Raising a lower bound a few operators at a time: 4 electrons in 4 orbitals of the triplet [CH]N=CO with its C1–N–C3–O dihedral at 100°

The triplet C₂H₃NO (SMILES [CH]N=CO, with its heavy atoms numbered from the left), turned about its N–C3 bond so that the dihedral C1–N–C3–O is 100° (from 180°). Bond lengths in Å: C1–N 1.27; N–C3 1.30. We keep 4 electrons in 4 localized ROHF/6-31G orbitals of the triplet, and freeze the other 26. Filled in the mean field: 1 = π(N–C3). Half filled: 2 = sp(C1), 3 = π*(C1–N). Empty: 4 = π*(N–C3).

Let a_p and b_p remove an up and a down electron from orbital p, and E_pq = a_p†a_q + b_p†b_q. Then H = Σ h_pq E_pq + ½ Σ (pq|rs) (E_pq E_rs − δ_qr E_ps) is defined by these rounded integrals, with h_pq = h_qp and (pq|rs) = (qp|rs) = (rs|pq). Any others are set to zero. That can drop small repulsion integrals. With that and the rounding, this H is only a model of the active space. Energies are in millihartree.
h11 = −1703, h22 = −1453, h33 = −1352, h44 = −1122, h12 = −79, h13 = −48, h14 = −154, h23 = 25, h24 = 65, h34 = 44
(11|11) = 534, (11|22) = 324, (11|33) = 348, (11|44) = 447, (22|22) = 552, (22|33) = 448, (22|44) = 289, (33|33) = 472, (33|44) = 297, (44|44) = 494
(12|12) = 31, (13|13) = 23, (14|14) = 111, (23|23) = 40, (24|24) = 34, (34|34) = 21
(11|12) = −26, (11|13) = −25, (11|14) = 103, (11|23) = 3, (11|24) = −10, (11|34) = −2, (22|12) = 65, (22|13) = 36, (22|14) = 4, (22|23) = −11, (22|24) = −60, (22|34) = −40, (33|12) = 40, (33|13) = 37, (33|14) = 28, (33|23) = −12, (33|24) = −44, (33|34) = −45, (44|12) = −45, (44|13) = −35, (44|14) = 4, (44|23) = 12, (44|24) = 35, (44|34) = 31
(12|13) = 19, (12|23) = 3, (12|24) = −24, (12|34) = −19, (13|23) = 3, (13|24) = −16, (13|34) = −13, (14|23) = −9, (14|24) = −35, (14|34) = −20, (24|34) = 22

E₀ is the lowest energy of this finite-basis H for 4 electrons with total spin 1. ⟨H⟩ is linear in the moments γ_pq = ⟨E_pq⟩ and Γ(pq|rs) = ⟨E_pq E_rs⟩ − δ_qr γ_ps, the spin-free one- and two-electron reduced density matrices (RDMs). As H is real, we can take the state to be real, with γ_pq = γ_qp and Γ(pq|rs) = Γ(rs|pq) = Γ(qp|sr). Minimizing ⟨H⟩ over all values of the moments that meet a chosen set of necessary conditions is a semidefinite program, and gives a lower bound (the variational 2-RDM method, or bootstrap).

Our operators are the excitations E_pq, the triplet excitations M_pq = √6 b_p†a_q, the singlet pairs S_pq = b_q a_p + b_p a_q, the triplet pairs T_pq = √6 a_q a_p, the hole pairs S† and T†, and c_p = √2 a_p and c†. The square roots only clear fractions. Averaging a state over all directions of its spin leaves γ and Γ unchanged, so we always do so, for trial states too. Then γ and Γ determine the averages of our operators' products. Normal ordering gives
⟨E_pq†E_rs⟩ = δ_pr γ_qs + Γ(qp|rs)
⟨S_pq†S_rs⟩ = Γ(pr|qs) + Γ(ps|qr)
⟨T_pq†T_rs⟩ = Γ(pr|qs) − Γ(ps|qr)
For holes, add 2δ_pq w_rs + 2δ_rs w_pq − δ_ps w_rq − δ_rq w_ps to each Γ(pq|rs), where w = δ − γ.

The N-representability conditions that we impose are:
- Sum rules, two for the number of electrons and one for the total spin: Σ γ_pp = 4, Σ_r Γ(pq|rr) = 3γ_pq and Σ Γ(pq|qp) = −4.
- Box bounds: 0 ≤ γ_pp ≤ 2, 0 ≤ Γ(pp|qq) ≤ 4, and any other γ is within ±1 and Γ within ±2.
- ⟨A†A⟩ ≥ 0 for each single operator A above.
- The square O†O has ⟨O†O⟩ ≥ 0 for every real combination O of the operators in a chosen basis, so that their moment matrix ⟨A†B⟩ is positive semidefinite. It has a block for each type of operator, and the constant 1 counts as type E. Complete blocks give the P (S, T), Q (S†, T†) and G (E, M) conditions.

This H is small enough to diagonalize, so we do that first. To make a trial state, we take the main kets of the exact lowest state, and optimize and round their amplitudes. This trial state, which we don't normalize, gives an upper bound. In its kets, pq creates the singlet pair a_p†b_q† + a_q†b_p†, pp creates a_p†b_p†, and a lone p creates a_p†.
ψ = 100|11 2 3⟩ − 13|44 2 3⟩ + 8|11 2 4⟩ − 8|12 3 4⟩ − 7|22 1 4⟩ − 5|11 3 4⟩ − 5|44 1 3⟩ + 4|33 1 4⟩ + 4|34 1 2⟩ + 4|44 1 2⟩
Its energy is U ≈ −4002.713, and its correlation energy, counted from its first ket, is 24. The orbitals hold 1.94, 1.00, 0.99 and 0.07 electrons. By the gap we mean U minus the lower bound, and by a gain or loss a rise or fall of the lower bound. We also solve with complete blocks beforehand, and use that bound and E₀ to judge our progress and decide when to stop.

We start from an empty basis, and add 20 operators by a quick search that, after each solve, takes the candidate with the highest estimated gain per operator. That gives this basis:
Complete blocks: S, T
Block S†: S11†, S12†, S13†, S14†
The bound is then −4169.2.

At each step we look for single operators or small groups that would rule out the current minimizer, and shortlist them, mainly by cheap estimates that use ψ. We try each candidate by solving again, and keep the one that raises the bound most per operator. Those that we show or work through are picked afterwards: the winner, and a sample that favours large gains and violations. Choices are made before rounding, and ties or very near ties are broken arbitrarily. Gains, losses and computed bounds follow from the rounded gaps, so a very small gain or loss shows as zero. Moments, matrix entries, weights and other diagnostics are each rounded from unrounded values, so they can disagree in the last digits, or show as zero when small. Numbers are computed in floating point unless they are called proved. Proved bounds are rounded outwards, and the windows between them come from the printed numbers, as do percentages. By the minimizer we mean the optimal moments, taken near their analytic centre if they aren't unique.

The dual solution is a certificate: it writes ⟨H⟩ as the bound plus nonnegative terms, such as weighted squares. A term's slack is its value in ψ, so the slacks add up to the gap and show where the bound, or ψ, falls short. In a tight certificate, an operator's square can therefore have a large weight only if the operator nearly annihilates ψ. A certificate's split into squares isn't unique, so squares that we quote in different places can come from different splits. If a square averages to −v at the minimizer, forcing it up to zero should raise the bound by about kv²/2, where k is its stiffness. A new operator often gains more than that, since it allows other squares too. One extra solve gives the stiffness of every square: 1/k = gᵀ(∇²Φ)⁻¹g, where g is the gradient of that average with respect to the independent moments, and Φ = −μ Σ log det is the interior-point solver's barrier, summed over the blocks and scalar inequalities, at the central path's point with μ = gap/200.

Step 1. The gap is 166.5. We try 22 candidates, and show 9.
Terms with most slack, taking at most one from each block: the square of T23 + 0.32 T34 − 0.19 T13 − 0.17 T24 + … with weight 44 has 87; the square of S13 − 0.95 S44 − 0.82 S23 − 0.68 S11 + … with weight 14 has 29.
The off-diagonal moments that lower the minimizer's energy most, relative to ψ, are γ12 = 0.53 (0.02 in ψ; coefficient −158 in ⟨H⟩, counting every term with this moment), Γ(12|44) = 0.92 (0.03 in ψ; coefficient −90 in ⟨H⟩), Γ(11|14) = −0.24 (−0.03 in ψ; coefficient 206 in ⟨H⟩) and Γ(14|41) = −0.36 (−0.03 in ψ; coefficient 111 in ⟨H⟩).
add | lowest eigenvector of the enlarged matrix | eigenvalue −v | eigenvector's square in ψ | k | kv²/2 | gain
E12, E44 | 0.8 E12 − 0.5 E44 | −0.60 | 0.041 | 220 | 40 | 21.8
E13, E44 | 0.9 E13 − 0.4 E44 | −0.25 | 0.030 | 320 | 10 | 7.3
E21, E34, E44 | 0.7 E21 − 0.5 E34 − 0.5 E44 | −0.69 | 0.49 | 120 | 29 | 22.7
E21, E44 | 0.8 E21 − 0.6 E44 | −0.32 | 0.62 | 250 | 13 | 10.6
M14, M24, M34 | 0.7 M24 + 0.6 M14 + 0.4 M34 | −1.0 | 0.07 | 60 | 30 | 24.1
S22† | 0.7 S22† + 0.5 S12† + 0.4 S11† − 0.2 S14† + … | −1.5 | 0.01 | 34 | 38 | 45.3
S24† | 0.7 S12† − 0.5 S24† + 0.3 S13† − 0.2 S11† + … | −0.45 | 0.16 | 40 | 4.1 | 4.4
S34† | 0.7 S12† + 0.5 S13† − 0.4 S11† − 0.3 S34† + … | −0.093 | 0.11 | 170 | 0.7 | 2.1
S44† | 0.7 S14† − 0.4 S44† − 0.4 S12† − 0.4 S11† + … | −0.24 | 0.55 | 48 | 1.4 | 2.6
We keep S22†, which puts a singlet pair into sp(C1).

Step 2. The gap is 121.2. We try 22 candidates, and show 7.
Terms with most slack: the square of T23 + 0.68 T34 − 0.57 T24 − 0.12 T12 + … with weight 19 has 36; the square of S13 − 0.85 S44 − 0.62 S11 − 0.55 S23 + … with weight 16 has 28.
Off the diagonal, the energy is lowered most by Γ(12|44) = 0.58 (0.03 in ψ; coefficient −90 in ⟨H⟩), γ12 = 0.33 (0.02 in ψ; coefficient −158 in ⟨H⟩) and γ13 = 0.37 (0.02 in ψ; coefficient −96 in ⟨H⟩).
The minimizer has γ23 = 0.58 (−0.01 in ψ; coefficient 50 in ⟨H⟩), Γ(22|33) = 0.14 (0.98 in ψ), γ22 = 1.11, γ33 = 0.63, Γ(22|22) = 0.24, Γ(22|23) = 0.00 and Γ(23|32) = −0.05. For O = S22† + 0.9 S23†,
⟨O†O⟩ = [4 − 4γ22 + 2Γ(22|22)] + 0.81[2 − γ22 − γ33 + Γ(22|33) + Γ(23|32)] + 1.8[2Γ(22|23) − 2γ23] = 0.04 + 0.28 − 2.09 = −1.77, against 0.05 in ψ.
Adding S23† would give the enlarged matrix the lowest eigenvalue −1.1, whose eigenvector's square has stiffness 50, which suggests a gain of 30. It gains 22.9.
Other candidates:
add | eigenvector | −v | in ψ | k | kv²/2 | gain
E11, E12 | E12 − 0.2 E11 | −0.17 | 0.24 | 260 | 3.8 | 3.2
E11, E13 | E13 − 0.2 E11 | −0.18 | 0.24 | 230 | 3.7 | 3.5
E13, E43 | 0.7 E13 − 0.7 E43 | −0.59 | 0.32 | 96 | 17 | 10.7
M14, M21, M24 | 0.7 M24 + 0.5 M21 + 0.4 M14 | −0.80 | 0.68 | 26 | 8.3 | 7.3
S44† | 0.8 S11† + 0.4 S13† + 0.3 S44† + 0.2 S12† + … | −0.17 | 0.20 | 76 | 1.1 | 2.8
T13†, T23†, T34† | 0.7 T13† + 0.7 T23† − 0.2 T34† | −0.63 | 1.0 | 69 | 14 | 7.3
We keep S23†, which puts a singlet pair into sp(C1) and π*(C1–N). The new certificate has S23† in the square of S14† − 0.76 S23† − 0.55 S13† − 0.28 S22† + …, with weight 38, and its cross terms with S23† supply −32 of the coefficient −158 of γ12 in ⟨H⟩.

Step 3. The gap is 98.3. We try 22 candidates, and show 8.
Slack in each block or other part of the certificate, leaving out any that rounds to zero: single operators 2, S 30, S† 7, T 59.
The minimizer has Γ(22|44) = 0.83 (0.07 in ψ), γ11 = 1.56, γ22 = 1.12, γ44 = 0.61, Γ(11|11) = 1.20, Γ(11|22) = 1.99, Γ(11|44) = 0.35, Γ(22|22) = 0.25 and Γ(44|44) = 0.06. For O = E22 − 0.6 E11 − 0.6 E44,
⟨O†O⟩ = [γ22 + Γ(22|22)] + 0.36[γ11 + Γ(11|11)] + 0.36[γ44 + Γ(44|44)] − 1.2Γ(11|22) − 1.2Γ(22|44) + 0.72Γ(11|44) = 1.37 + 0.99 + 0.24 − 2.39 − 1.00 + 0.25 = −0.54, against 0.065 in ψ.
Adding E11, E22 and E44 would give eigenvalue −0.31 and stiffness 260, so we expect 12. They gain 11.8.
Other candidates:
add | eigenvector | −v | in ψ | k | kv²/2 | gain
E11, E12, E33 | 0.8 E12 + 0.5 E33 − 0.3 E11 | −0.36 | 0.057 | 290 | 19 | 9.4
E12, E43 | 0.8 E12 − 0.6 E43 | −0.45 | 0.34 | 30 | 3.0 | 3.4
E13, E43 | 0.8 E13 − 0.6 E43 | −0.62 | 0.30 | 110 | 21 | 9.3
M11, M21, M24 | 0.8 M24 + 0.5 M21 + 0.4 M11 | −0.61 | 0.69 | 24 | 4.5 | 2.8
M14, M21, M24 | 0.8 M24 + 0.5 M21 + 0.4 M14 | −0.78 | 0.60 | 24 | 7.3 | 4.7
S24† | 0.5 S24† − 0.5 S11† − 0.5 S22† − 0.4 S12† + … | −0.40 | 0.25 | 65 | 5.2 | 7.2
S33† | 0.6 S13† + 0.5 S23† + 0.4 S33† + 0.3 S11† + … | −0.37 | 0.007 | 44 | 3.0 | 6.3
We keep S24†, which puts a singlet pair into sp(C1) and π*(N–C3).

Step 4. The gap is 91.1. We try 22 candidates, and show 9.
The minimizer has Γ(12|44) = 0.31 (0.03 in ψ; coefficient −90 in ⟨H⟩), Γ(12|21) = −1.09 (−0.95 in ψ; coefficient 31 in ⟨H⟩), γ22 = 1.09, γ44 = 0.55 and Γ(44|44) = 0.06. For O = E12 − 0.4 E44,
⟨O†O⟩ = [γ22 + Γ(12|21)] + 0.16[γ44 + Γ(44|44)] − 0.8Γ(12|44) = 0.000 + 0.098 − 0.248 = −0.150, against 0.042 in ψ.
Adding E12 and E44 would give eigenvalue −0.13 and stiffness 190, so we expect 1.6. They gain 1.5.
Other candidates:
add | eigenvector | −v | in ψ | k | kv²/2 | gain
E11, E22 | 0.8 E22 − 0.6 E11 | −0.19 | 0.12 | 140 | 2.5 | 2.1
E13, E42, E43 | 0.7 E13 − 0.7 E43 − 0.2 E42 | −0.53 | 0.34 | 110 | 15 | 8.5
E13, E43 | 0.7 E13 − 0.7 E43 | −0.49 | 0.36 | 86 | 10 | 7.8
M11, M12, M42 | 0.9 M12 + 0.4 M42 + 0.3 M11 | −0.46 | 0.38 | 28 | 3.0 | 2.1
M12, M14, M42 | 0.9 M12 + 0.4 M42 − 0.3 M14 | −0.43 | 0.40 | 32 | 3.0 | 2.1
S33† | 0.7 S13† + 0.5 S33† + 0.4 S11† + 0.3 S22† + … | −0.39 | 0.035 | 43 | 3.3 | 7.4
S34† | 0.7 S14† − 0.5 S13† − 0.4 S23† + 0.2 S34† + … | −0.037 | 0.033 | 550 | 0.4 | 1.4
T13†, T23†, T34† | 0.8 T13† + 0.5 T23† − 0.2 T34† | −0.46 | 0.66 | 41 | 4.3 | 2.7
We keep S33†, which puts a singlet pair into π*(C1–N).

Step 5. The gap is 83.7. We try 22 candidates, and show 10.
Off the diagonal, the energy is lowered most by Γ(24|33) = 0.40 (0.05 in ψ; coefficient −88 in ⟨H⟩), Γ(12|44) = 0.32 (0.03 in ψ; coefficient −90 in ⟨H⟩), γ12 = 0.18 (0.02 in ψ; coefficient −158 in ⟨H⟩) and Γ(13|44) = 0.36 (0.02 in ψ; coefficient −70 in ⟨H⟩).
The minimizer has Γ(13|34) = 0.70 (0.12 in ψ; coefficient −26 in ⟨H⟩), γ33 = 0.76 (0.99 in ψ), Γ(34|43) = −0.47 (−0.03 in ψ; coefficient 21 in ⟨H⟩), Γ(13|31) = −0.50, Γ(13|32) = 0.26, Γ(23|32) = −0.36 and Γ(23|34) = −0.34. For O = E13 − E43 − 0.6 E23,
⟨O†O⟩ = [γ33 + Γ(13|31)] + [γ33 + Γ(34|43)] + 0.36[γ33 + Γ(23|32)] − 2Γ(13|34) − 1.2Γ(13|32) + 1.2Γ(23|34) = 0.26 + 0.29 + 0.14 − 1.40 − 0.31 − 0.41 = −1.43, against 0.70 in ψ.
Adding E13, E23 and E43 would give eigenvalue −0.61 and stiffness 51, so we expect 9.5. They gain 7.3.
Other candidates:
add | eigenvector | −v | in ψ | k | kv²/2 | gain
E11, E12, E22 | 0.6 E22 + 0.6 E12 − 0.5 E11 | −0.27 | 0.16 | 120 | 4.4 | 2.5
E12, E33, E44 | 0.7 E12 − 0.5 E44 + 0.5 E33 | −0.39 | 0.22 | 70 | 5.3 | 3.4
E12, E43 | 0.8 E12 − 0.6 E43 | −0.33 | 0.29 | 28 | 1.5 | 1.4
E12, E44 | 0.9 E12 − 0.4 E44 | −0.13 | 0.037 | 140 | 1.2 | 0.8
E13, E43 | 0.7 E13 − 0.7 E43 | −0.43 | 0.36 | 70 | 6.5 | 5.1
M11, M12, M42 | 0.9 M12 + 0.3 M42 + 0.3 M11 | −0.32 | 0.33 | 26 | 1.3 | 0.8
M12, M14, M42 | 0.9 M12 + 0.3 M42 − 0.3 M14 | −0.31 | 0.35 | 30 | 1.4 | 0.9
S44† | 0.9 S11† − 0.3 S12† + 0.2 S44† + 0.2 S23† + … | −0.11 | 0.064 | 500 | 3.0 | 4.7
T12†, T14†, T23† | 0.9 T14† + 0.5 T12† − 0.2 T23† | −0.30 | 0.10 | 81 | 3.6 | 6.1
We keep S44†, which puts a singlet pair into π*(N–C3). To see why S11† and S44† go together, note that S11†|44 2 3⟩ = S44†|11 2 3⟩. These kets have amplitudes −13 and 100 in ψ, so they cancel in S11† + 0.13 S44†. Its square averages to 0 in ψ, against 0.064 for S11† alone. The new certificate has S44† in the square of S11† − 0.47 S12† + 0.31 S14† + 0.16 S44† + …, with weight 67, and its cross terms with S44† supply 42 of the coefficient 111 of Γ(14|14) in ⟨H⟩.

Step 6. The gap is 79.0. We try 22 candidates, and show 12.
(a) The minimizer has Γ(13|34) = 0.70 (0.12 in ψ; coefficient −26 in ⟨H⟩), Γ(34|43) = −0.52 (−0.03 in ψ; coefficient 21 in ⟨H⟩), γ33 = 0.77 (0.99 in ψ) and Γ(13|31) = −0.41. For O = E43 − 0.9 E13,
⟨O†O⟩ = [γ33 + Γ(34|43)] + 0.81[γ33 + Γ(13|31)] − 1.8Γ(13|34) = 0.25 + 0.29 − 1.26 = −0.72, against 0.76 in ψ.
Adding E13 and E43 would give eigenvalue −0.40 and stiffness 73, so we expect 5.8. They gain 5.0.
(b) The minimizer has Γ(22|44) = 0.58 (0.07 in ψ) and Γ(11|13) = 0.38 (0.01 in ψ; coefficient −50 in ⟨H⟩). For A = E22, B = E13, C = E11 and D = E44,
⟨A†A⟩ = γ22 + Γ(22|22) = 1.20
⟨A†B⟩ = Γ(13|22) = −0.06, ⟨B†B⟩ = γ33 + Γ(13|31) = 0.36
⟨A†C⟩ = Γ(11|22) = 2.05, ⟨B†C⟩ = γ13 + Γ(11|13) = 0.64, ⟨C†C⟩ = γ11 + Γ(11|11) = 2.87
⟨A†D⟩ = Γ(22|44) = 0.58, ⟨B†D⟩ = Γ(13|44) = 0.40, ⟨C†D⟩ = Γ(11|44) = 0.36, ⟨D†D⟩ = γ44 + Γ(44|44) = 0.62
So O = A + 0.8B − 0.7C − 0.5D has ⟨O†O⟩ = −1.3, against 0.17 in ψ.
Adding E11, E13, E22 and E44 would give eigenvalue −0.57 and stiffness 80, so we expect 13. They gain 16.0.
(c) The minimizer has Γ(11|33) = 1.02 (1.93 in ψ) and γ12 = 0.20 (0.02 in ψ; coefficient −158 in ⟨H⟩). For A = T13† and B = T23†,
⟨A†A⟩ = 6 − 3γ11 − 3γ33 + Γ(11|33) − Γ(13|31) = 0.39
⟨A†B⟩ = −3γ12 + Γ(12|33) − Γ(13|32) = −1.07, ⟨B†B⟩ = 6 − 3γ22 − 3γ33 + Γ(22|33) − Γ(23|32) = 1.26
So O = A + 0.7B has ⟨O†O⟩ = −0.49, against 1.0 in ψ.
Adding T13† and T23† would give eigenvalue −0.33 and stiffness 33, so we expect 1.8. They gain 0.9.
Gains from other candidates: E11, E13 and E22 → 4.3; E11, E22 and E44 → 11.3; E13, E23 and E43 → 7.0; E31 and E34 → 1.5; M11, M12, M14 and M42 → 1.8; M11, M21 and M24 → 1.0; S34† → 1.5; T13†, T23†, T24† and T34† → 3.9; T13†, T23† and T34† → 2.2.
We keep E11, E13, E22 and E44. The sum E11 + E44 counts the electrons in π(N–C3) and π*(N–C3) together, and that number fluctuates much less than its parts: its variance is 0.012 in ψ, against 0.086 for E11 alone. The new certificate has E11 in the square of E22 − 0.65 E44 − 0.54 E11 + 0.13 E13, with weight 47.

Step 7. The gap is 63.0. We try 22 candidates, and show 10.
Terms with most slack: the square of T23 + 0.86 T34 − 0.52 T24 − 0.21 T14 + … with weight 19 has 36.
(a) The minimizer has Γ(12|44) = 0.42 (0.03 in ψ; coefficient −90 in ⟨H⟩), γ22 = 1.09, γ44 = 0.49, Γ(12|21) = −1.00 and Γ(44|44) = 0.05. For O = E12 − 0.6 E44,
⟨O†O⟩ = [γ22 + Γ(12|21)] + 0.36[γ44 + Γ(44|44)] − 1.2Γ(12|44) = 0.09 + 0.19 − 0.50 = −0.22, against 0.054 in ψ.
Adding E12 would give eigenvalue −0.31 and stiffness 310, so we expect 15. It gains 13.6.
(b) The minimizer has Γ(13|34) = 0.63 (0.12 in ψ; coefficient −26 in ⟨H⟩), γ33 = 0.72 (0.99 in ψ), Γ(13|31) = −0.63 and Γ(34|43) = −0.37. For O = E13 − 0.8 E43,
⟨O†O⟩ = [γ33 + Γ(13|31)] + 0.64[γ33 + Γ(34|43)] − 1.6Γ(13|34) = 0.09 + 0.22 − 1.01 = −0.70, against 0.45 in ψ.
Adding E43 would give eigenvalue −0.47 and stiffness 99, so we expect 11. It gains 9.1.
(c) The minimizer has γ44 = 0.49 (0.07 in ψ) and Γ(11|24) = −0.26 (0.10 in ψ; coefficient −20 in ⟨H⟩). For A = T14†, B = T12† and C = T23†,
⟨A†A⟩ = 6 − 3γ11 − 3γ44 + Γ(11|44) − Γ(14|41) = 0
⟨A†B⟩ = −3γ24 + Γ(11|24) − Γ(12|41) = −0.69, ⟨B†B⟩ = 6 − 3γ11 − 3γ22 + Γ(11|22) − Γ(12|21) = 0.59
⟨A†C⟩ = Γ(12|43) − Γ(13|42) = 0.49, ⟨B†C⟩ = 3γ13 + Γ(12|23) − Γ(13|22) = 0.06, ⟨C†C⟩ = 6 − 3γ22 − 3γ33 + Γ(22|33) − Γ(23|32) = 1.45
So O = A + 0.6B − 0.3C has ⟨O†O⟩ = −0.80, against 0.22 in ψ.
Adding T12†, T14† and T23† would give eigenvalue −0.55 and stiffness 73, so we expect 11. They gain 13.3.
Gains from other candidates: E12 and E33 → 21.3; E12, E33 and E34 → 30.8; E14 → 11.5; E24 → 12.8; S34† → 0.9; T12†, T13† and T14† → 14.9; T14† and T23† → 2.7.
We keep E12, which moves an electron from sp(C1) to π(N–C3). Since E12 puts an electron into the nearly full π(N–C3), it nearly annihilates ψ, and its square averages to only 0.045 there. The new certificate has E12 in the square of E22 − 0.76 E44 + 0.74 E12 − 0.61 E11 + …, with weight 51, and its cross terms with E12 supply −57 of the coefficient −90 of Γ(12|44) in ⟨H⟩.

Step 8. The gap is 49.4. We try 22 candidates, and show 10.
Off the diagonal, the energy is lowered most by Γ(24|33) = 0.36 (0.05 in ψ; coefficient −88 in ⟨H⟩), Γ(22|34) = 0.35 (0.08 in ψ; coefficient −80 in ⟨H⟩), Γ(14|33) = −0.33 (−0.03 in ψ; coefficient 56 in ⟨H⟩) and Γ(22|24) = 0.11 (0.00 in ψ; coefficient −120 in ⟨H⟩).
add | eigenvector | −v | in ψ | k | kv²/2 | gain
E14 | 0.6 E14 − 0.6 E12 − 0.3 E13 − 0.3 E22 + … | −0.40 | 0.030 | 230 | 18 | 19.3
E33 | 0.5 E33 − 0.5 E44 − 0.5 E11 + 0.4 E22 + … | −0.20 | 0.002 | 190 | 3.8 | 7.7
E41 | 0.6 E22 − 0.4 E44 + 0.4 E12 − 0.1 E41 + … | −0.035 | 0.059 | 2500 | 1.5 | 3.0
E43 | 0.7 E13 − 0.5 E43 + 0.4 E12 + 0.3 E22 + … | −0.33 | 0.19 | 200 | 11 | 14.8
M11, M24 | 0.7 M11 + 0.7 M24 | −0.071 | 0.078 | 130 | 0.3 | 0.5
M12, M14, M41 | 0.7 M12 − 0.6 M14 + 0.2 M41 | −0.13 | 0.094 | 100 | 0.8 | 1.1
S34† | 0.7 S12† + 0.6 S13† − 0.3 S24† − 0.2 S34† + … | −0.020 | 0.025 | 640 | 0.1 | 0.4
T12†, T13†, T14† | 0.8 T14† + 0.5 T12† + 0.3 T13† | −0.69 | 0.029 | 110 | 26 | 18.1
T12†, T14† | 0.8 T14† + 0.6 T12† | −0.60 | 0.034 | 97 | 17 | 9.4
T14†, T34† | T14† + 0.08 T34† | −0.022 | 0.058 | 240 | 0.1 | 0.1
We keep E14, which moves an electron from π*(N–C3) to π(N–C3). Since E14 puts an electron into the nearly full π(N–C3), it nearly annihilates ψ, and its square averages to only 0.038 there. The new certificate has E14 in the square of E13 − 0.88 E14 + 0.87 E12 + 0.78 E22 + …, with weight 27.

Step 9. The gap is 30.1. We try 22 candidates, and show 9.
Slack by part: single operators 0.4, E 5.0, S 8.8, S† 3.4, T 12.5.
Off the diagonal, the energy is lowered most by Γ(14|14) = −0.45 (−0.25 in ψ; coefficient 111 in ⟨H⟩), Γ(24|33) = 0.25 (0.05 in ψ; coefficient −88 in ⟨H⟩), Γ(22|34) = 0.26 (0.08 in ψ; coefficient −80 in ⟨H⟩) and Γ(13|24) = 0.49 (0.05 in ψ; coefficient −32 in ⟨H⟩).
add | eigenvector | −v | in ψ | k | kv²/2 | gain
1 | 0.4 E11 + 0.4 E44 − 0.4 E13 − 0.6 + … | −0.037 | 0.0093 | 4700 | 3.2 | 6.0
E24 | 0.6 E24 − 0.6 E22 + 0.4 E44 + 0.3 E11 + … | −0.078 | 0.022 | 770 | 2.3 | 4.4
E32 | 0.7 E14 + 0.6 E32 − 0.2 E13 − 0.2 E12 + … | −0.21 | 0.037 | 100 | 2.2 | 2.3
E32, E41, E42 | 0.6 E14 + 0.5 E32 − 0.4 E13 + 0.3 E42 + … | −0.46 | 0.10 | 110 | 12 | 12.5
E33 | 0.6 E33 − 0.4 E11 − 0.4 E44 + 0.4 E13 + … | −0.13 | 0.007 | 280 | 2.4 | 6.0
E42 | 0.7 E13 − 0.4 E42 + 0.4 E12 − 0.3 E14 + … | −0.22 | 0.15 | 130 | 3.1 | 5.7
E43 | 0.7 E12 − 0.4 E43 + 0.4 E22 − 0.3 E14 + … | −0.17 | 0.14 | 180 | 2.6 | 7.0
S34† | 0.6 S12† − 0.5 S23† + 0.4 S11† − 0.3 S34† + … | −0.033 | 0.067 | 130 | 0.1 | 0.2
T12†, T13†, T14† | 0.8 T14† + 0.5 T12† + 0.4 T13† | −0.29 | 0.030 | 110 | 4.6 | 5.8
We keep E43, which moves an electron from π*(C1–N) to π*(N–C3).

Step 10. The gap is 23.12. We try 22 candidates.
Terms with most slack: the square of T34 − 0.93 T14 − 0.31 T12 + 0.28 T23 + … with weight 12 has 6; the square of S44 − 0.71 S24 + 0.56 S14 − 0.51 S34 + … with weight 31 has 4.2; the square of E22 + 0.98 E12 − 0.61 E44 − 0.58 E11 + … with weight 54 has 3.8.
As a check, we then solve for each operator not yet in block E, with these gains: the constant → 4.45; E21 → 0.61; E23 → 2.77; E24 → 4.05; E31 → 0.33; E32 → 2.86; E33 → 4.45; E34 → 3.46; E41 → 3.30; E42 → 7.34.
And for each not yet in block S†: S34† → 0.31.
The best of these is also the best of our candidates. We keep E42, which moves an electron from sp(C1) to π*(N–C3). Note that E12|12 3 4⟩ = −2 E42|11 2 3⟩. These kets have amplitudes −8 and 100 in ψ, so they cancel in E12 − 0.16 E42. Its square averages to 0.016 in ψ, against 0.045 for E12 alone. The new certificate has E42 in the square of E12 + 0.83 E22 + 0.74 E13 − 0.22 E42 + …, with weight 45, and its cross terms with E42 supply −15 of the coefficient −32 of Γ(13|24) in ⟨H⟩.

Step 11. The gap is 15.78. We try 20 candidates, and show 8.
Slack by part: E 4.4, S 5.3, S† 3.4, T 2.7.
(a) The minimizer has γ44 = 0.15 (0.07 in ψ) and Γ(11|12) = 0.09 (0.01 in ψ; coefficient −52 in ⟨H⟩). For A = E44, B = E11, C = E12 and D = 1,
⟨A†A⟩ = γ44 + Γ(44|44) = 0.240
⟨A†B⟩ = Γ(11|44) = 0.063, ⟨B†B⟩ = γ11 + Γ(11|11) = 3.723
⟨A†C⟩ = Γ(12|44) = 0.075, ⟨B†C⟩ = γ12 + Γ(11|12) = 0.150, ⟨C†C⟩ = γ22 + Γ(12|21) = 0.132
⟨A†D⟩ = γ44 = 0.149, ⟨B†D⟩ = γ11 = 1.871, ⟨C†D⟩ = γ12 = 0.060, ⟨D†D⟩ = 1
So O = A + 0.9B − 0.7C − 1.7D has ⟨O†O⟩ = −0.059, against 0.019 in ψ.
Adding the constant would give eigenvalue −0.036 and stiffness 3900, so we expect 2.5. It gains 3.60.
(b) The minimizer has Γ(23|34) = −0.25 (−0.05 in ψ; coefficient 0 in ⟨H⟩), Γ(13|32) = 0.06 (−0.01 in ψ; coefficient 6 in ⟨H⟩), γ33 = 0.973, Γ(13|31) = −0.91, Γ(13|34) = 0.07, Γ(23|32) = −0.95 and Γ(34|43) = −0.13. For O = E23 − 0.6 E13 + 0.3 E43,
⟨O†O⟩ = [γ33 + Γ(23|32)] + 0.36[γ33 + Γ(13|31)] + 0.09[γ33 + Γ(34|43)] − 1.2Γ(13|32) + 0.6Γ(23|34) − 0.36Γ(13|34) = 0.023 + 0.023 + 0.076 − 0.072 − 0.150 − 0.025 = −0.125, against 0.046 in ψ.
Adding E23 would give eigenvalue −0.11 and stiffness 320, so we expect 1.9. It gains 2.93.
Gains from other candidates: E31 → 0.40; E33 → 3.60; E34 → 2.73; E41 → 3.51; M12, M14 and M41 → 1.09; S34† → 0.35.
We keep the constant.

In tables, O combines the new operators, and perhaps some already in the basis, so that its square has a negative average at the minimizer.

Steps 12 and 13, showing only what we keep:
step | gap | add | O | ⟨O†O⟩ | in ψ | gain
12 | 12.18 | E41 | E14 − 0.8 E13 + 0.2 E41 | −0.053 | 0.022 | 2.47
13 | 9.71 | E23 | E23 + 0.9 E14 + 0.2 E41 | −0.18 | 0.022 | 0.97

Step 14. The gap is 8.74. We try 17 candidates, and show 7.
Slack by part: E 2.6, S 3.3, S† 1.2, T 1.6.
Terms with most slack: the square of T14 − 0.1 T13 − 0.07 T12 − 0.06 T23 + … with weight 27 has 1.6; the square of S34 + 0.94 S44 − 0.86 S24 + 0.31 S22 + … with weight 26 has 1.5; the square of E13 − 0.94 E11 − 0.82 E44 + 1.56 + … with weight 48 has 1.3.
Gains from some candidates: E24 → 0.21; E34 → 0.23; M14, M22 and M41 → 0.00; M14, M23 and M41 → 0.01; S34† → 0.10; T12†, T14† and T23† → 0.04; T14† and T24† → 0.00.
A larger group can help where its members can't. So when progress is slow, we may also add many of a block's operators at once, and repeatedly drop those that the certificate needs least. Of the groups along the way that are small enough for one step (never over 14) and keep over 15% of the gain that the pruning starts with, we take the one that gains most per operator. Blocks that are hardly violated or lack fewer than four operators are left out. A dash means that the operators added gain too little to be worth pruning, or that pruning left no such group.
block | lowest eigenvalue if complete | missing operators | gain from all | group left by pruning | its gain | per operator
E | −0.055 | 6 | 0.44 | – | – | –
M | −0.068 | 16 | 3.70 | M13, M14, M22, M23, M24, M32, M33, M34, M41, M42 | 3.35 | 0.34
T† | −0.013 | 6 | 0.11 | – | – | –
We keep M13, M14, M22, M23, M24, M32, M33, M34, M41 and M42.

With 26 operators added, the bound is −4008.10 and the gap is 5.39. We stop here to keep the program small.

To judge what completing one block would gain, we can add up kv²/2 over the negative eigenvectors that it would have at the last minimizer:
block | lowest eigenvalue | Σ kv²/2 | gain
E | −0.11 | 1.1 | 0.99
M | −0.026 | 0.12 | 0.35
S† | −0.049 | 0.33 | 0.46
T† | −0.0039 | <0.01 | 0.00
Completing every block, which gives all of P, Q and G, would leave a gap of 3.50. Adding the T1 and T2 conditions as well, ⟨O†O + OO†⟩ ≥ 0 for every cubic O, would leave 0.284.

A cheaper search takes the candidate with the highest score per operator at each step, without trying the others. Let −v be the lowest eigenvalue that the candidate's block would have at the minimizer, and s the average in ψ of that eigenvector's square. To offset the factors √6, we divide the violations in blocks M, T and T† by 3 before comparing them. From the same start, each score picks up to 13 operators, and stops sooner if it finds no candidate that fits. These are its picks, and the gap after each:
By the violation v: S22† → 121.2; S23† → 98.3; S24† → 91.1; S33† → 83.7; E13 and E43 → 78.6; E12 → 77.7; E23 → 75.2; E42 → 74.1; E11 and E22 → 55.7; E33 → 26.96; E14 → 18.58.
By the relative violation v/(v + s): S22† → 121.2; S23† → 98.3; S33† → 92.0; S24† → 83.7; S44† → 79.0; S34† → 77.5; E12 and E13 → 75.7; E14 → 75.2; E23 → 74.9; E43 → 67.1; E44 → 65.0; E34 → 62.3.
By their product v²/(v + s): S22† → 121.2; S23† → 98.3; S33† → 92.0; S24† → 83.7; E13, E23 and E43 → 76.4; E11, E22, E33 and E44 → 43.0; E24 → 30.6; E12 → 19.54.
By the estimate kv²/2, capped at gap × v/(v + s): S22† → 121.2; S23† → 98.3; E13 and E43 → 89.0; E11, E22 and E33 → 67.9; E12 → 41.5; E24 → 35.1; E34 → 30.9; E14 and E32 → 24.88; E42 → 20.13.
The search above left 15.78 after 13 operators.

The sum-of-squares certificate for the conditions that we chose, rounded to rational numbers and verified in exact arithmetic, proves E₀ ≥ −4008.11. These are some of its main squares:
weight | operator | slack
112 | E11 + 0.91 E44 − 0.52 E12 − 1.67 + … | 0.6
65 | M14 − 0.22 M24 − 0.18 M13 − 0.16 M41 + … | 1.5
65 | S24 − 0.69 S14 + 0.55 S44 + 0.37 S34 + … | 0.4
42 | S34 + 0.51 S44 − 0.32 S14 − 0.1 S23 + … | 0.7
27 | S44 + 0.48 S23 + 0.4 S22 − 0.27 S14 + … | 0.2
10 | S11† + 0.61 S23† + 0.31 S33† − 0.22 S12† + … | 0.3
The sum E11 + E44 counts the electrons in π(N–C3) and π*(N–C3) together, and that number fluctuates much less than its parts: its variance is 0.012 in ψ, against 0.10 for E44 alone.

With the trial state, we have proved −4008.11 ≤ E₀ ≤ −4002.71, a window of 5.40, or 23% of ψ's correlation energy. Our earlier diagonalization gave E₀ ≈ −4002.98, so the lower bound is off by 5.13 and the upper by 0.27.